⁵⁶Ni in the f7/2–p3/2–p1/2–f5/2 shell model with a surface delta force

⁵⁶Ni is modelled as eight protons and eight neutrons outside an inert ⁴⁰Ca core, in the finite basis of the orbits 0f7/2, 1p3/2, 1p1/2 and 0f5/2 at ε = 0, 2.1, 4 and 6.5 MeV. They interact only through the surface delta force −4πA δ(Ω₁₂), with all radial integrals set to 1 and A = 0.4 MeV. Bound the ground-state energy E, the lowest of 1.1×10⁹ levels.

After allowing for any numerical error, bounds are rounded outwards (lower ones down, upper ones up). Gaps come from the printed numbers, and each set of other percentages is rounded to sum to 100%, counting any unlisted rest.

Some diagonal elements of the interaction V, in MeV:
f7/2–f7/2, J = 0…7: −1.60, −0.84, −0.38, −0.39, −0.19, −0.38, −0.09, −0.65
f7/2–p3/2, J = 2…5: −0.55, −0.61, −0.05, −1.07 (T = 0) and −0.82, 0, −0.25, 0 (T = 1)
p3/2–p3/2, J = 0…3: −0.80, −0.48, −0.16, −0.48
Between J = 0 pairs in f7/2, p3/2, p1/2, f5/2, V ≈ [−1.60, −1.13, −0.80, −1.39; −1.13, −0.80, −0.57, −0.98; −0.80, −0.57, −0.40, −0.69; −1.39, −0.98, −0.69, −1.20].

Average over all determinants of protons (f7/2)⁸, neutrons (f7/2)⁸. Pair counts times means of the unrounded V, isospin 0 then 1, are 36·(−0.53333) + 84·(−0.22857) for f7/2–f7/2. With Σε = 0, this centroid gives E ≤ −38.39.

H is the sum over 120 pairs of V + (ε₁ + ε₂)/15, whose lowest eigenvalues, with their (J, T), are at least −3.663 (0, 1), −3.642 (1, 0), −2.432 (3, 0) and −2.329 (2, 1). So E ≥ 120·(−3.663) ≥ −439.56. By Yang's bound one pair state holds at most 16·26/(2·40) = 26/5 pairs, so filling the multiplets gives E ≥ (78/5)·(−3.663) + (78/5)·(−3.642) + (182/5)·(−2.432) + (262/5)·(−2.329) ≥ −324.53.

Minimizing ⟨H⟩ over two-body density matrices that obey necessary conditions gives a lower bound. Coupled to good angular momentum, the matrix has 195 entries. D, Q and G require ⟨O†O⟩ ≥ 0 for O = aa, a†a† and a†a, and T1 and T2 require ⟨O†O + OO†⟩ ≥ 0 for a†a†a† and a†a†a, in blocks labelled by the rank and isospin of O. Where a row's optimum clearly violates a block not yet imposed, one is named.
conditions | blocks, largest size | E ≥ | gap | violated eigenvalue | time
D | 14, 8 | −439.53 | 16010% | G(1, 0): −6.6 | 80 ms
DQ | 28, 8 | −439.53 | 16010% | G(1, 0): −6.6 | 0.2 s
DG | 30, 13 | −52.90 | 483% | Q(3, 0): −0.025 | 0.3 s
DQG | 44, 13 | −52.90 | 483% | T2(3/2, 1/2): −0.20 | 0.4 s
+T1 | 63, 61 | −52.67 | 473% | T2(5/2, 1/2): −0.11 | 4 s
+T2 | 84, 183 | −48.84 | 320% | – | 48 s
From above, Hartree–Fock (0.6 s) gives −40.88. So −48.84 ≤ E ≤ −40.88 MeV, with the lower bound from the +T2 row, whose own certificate isn't printed. Gaps to that upper bound are shares of 2.49 MeV, the trial state's gain below the centroid, and include that state's own error.

In the trial state, the DQG certificate's squares make up its gap of 12.02 MeV (G 98%, D 2%, Q under 1%). Of its 16 G blocks, these matter most. Listed, from unrounded values, are the lowest eigenvalue at the DQ optimum, the MeV lost if the block is dropped, its squares' value in the trial state, and the main transitions in its leading square.
block | eigenvalue | loss | value | transitions
(2, 1) | −1.76 | 12 | 0.87 | 26% p3/2→f7/2, 17% f5/2→p1/2, 12% p1/2→p3/2
(1, 0) | −6.63 | 9.3 | 1.10 | 42% f5/2→f5/2, 32% f5/2→f7/2, 7% p1/2→p3/2
(0, 1) | 1.86 | 8.5 | 0.01 | 41% f5/2→f5/2, 37% f7/2→f7/2, 14% p3/2→p3/2
(3, 0) | −6.63 | 7.9 | 1.24 | 21% p1/2→f7/2, 18% f5/2→f5/2, 13% f5/2→p1/2
(1, 1) | −1.89 | 5.6 | 1.35 | 43% f5/2→f7/2, 22% f7/2→f7/2, 10% f5/2→f5/2
(3, 1) | −1.89 | 4.4 | 1.56 | 23% p1/2→f7/2, 16% f7/2→f7/2, 15% f5/2→f7/2
(2, 0) | −6.16 | 3.6 | 1.50 | 30% f5/2→f7/2, 16% f5/2→p3/2, 9% p3/2→f7/2
(4, 1) | −1.76 | 2.1 | 0.45 | 34% f5/2→p3/2, 23% f5/2→f7/2, 20% p1/2→f7/2

The orbits' occupations (uncertified), and the number of pairs in the fullest J = 0 isotriplet, with I the total spin:
optimum | f7/2 | p3/2 | p1/2 | f5/2 | pairs | ⟨I²⟩
DQ | 7.57 | 3.27 | 1.44 | 3.71 | 120.00 | −2311.9
DQG | 10.32 | 3.39 | 1.07 | 1.23 | 3.94 | 0.04
+T1 | 10.54 | 3.28 | 0.97 | 1.21 | 3.96 | 0.1
+T2 | 11.47 | 2.91 | 0.81 | 0.81 | 3.20 | 5.0
Hartree–Fock | 12.06 | 3.21 | 0.49 | 0.24 | 2.00 | 28.9

With ⟨H⟩ ≤ −40.88 added, the last rung proves that the lowest state has, on average, 6.82 to 15.89 nucleons in f7/2, 0.00 to 6.85 in p3/2, 0.00 to 3.60 in p1/2 and 0.00 to 3.80 in f5/2. So f7/2 holds at least 0.11 fewer than the 16 of simple filling.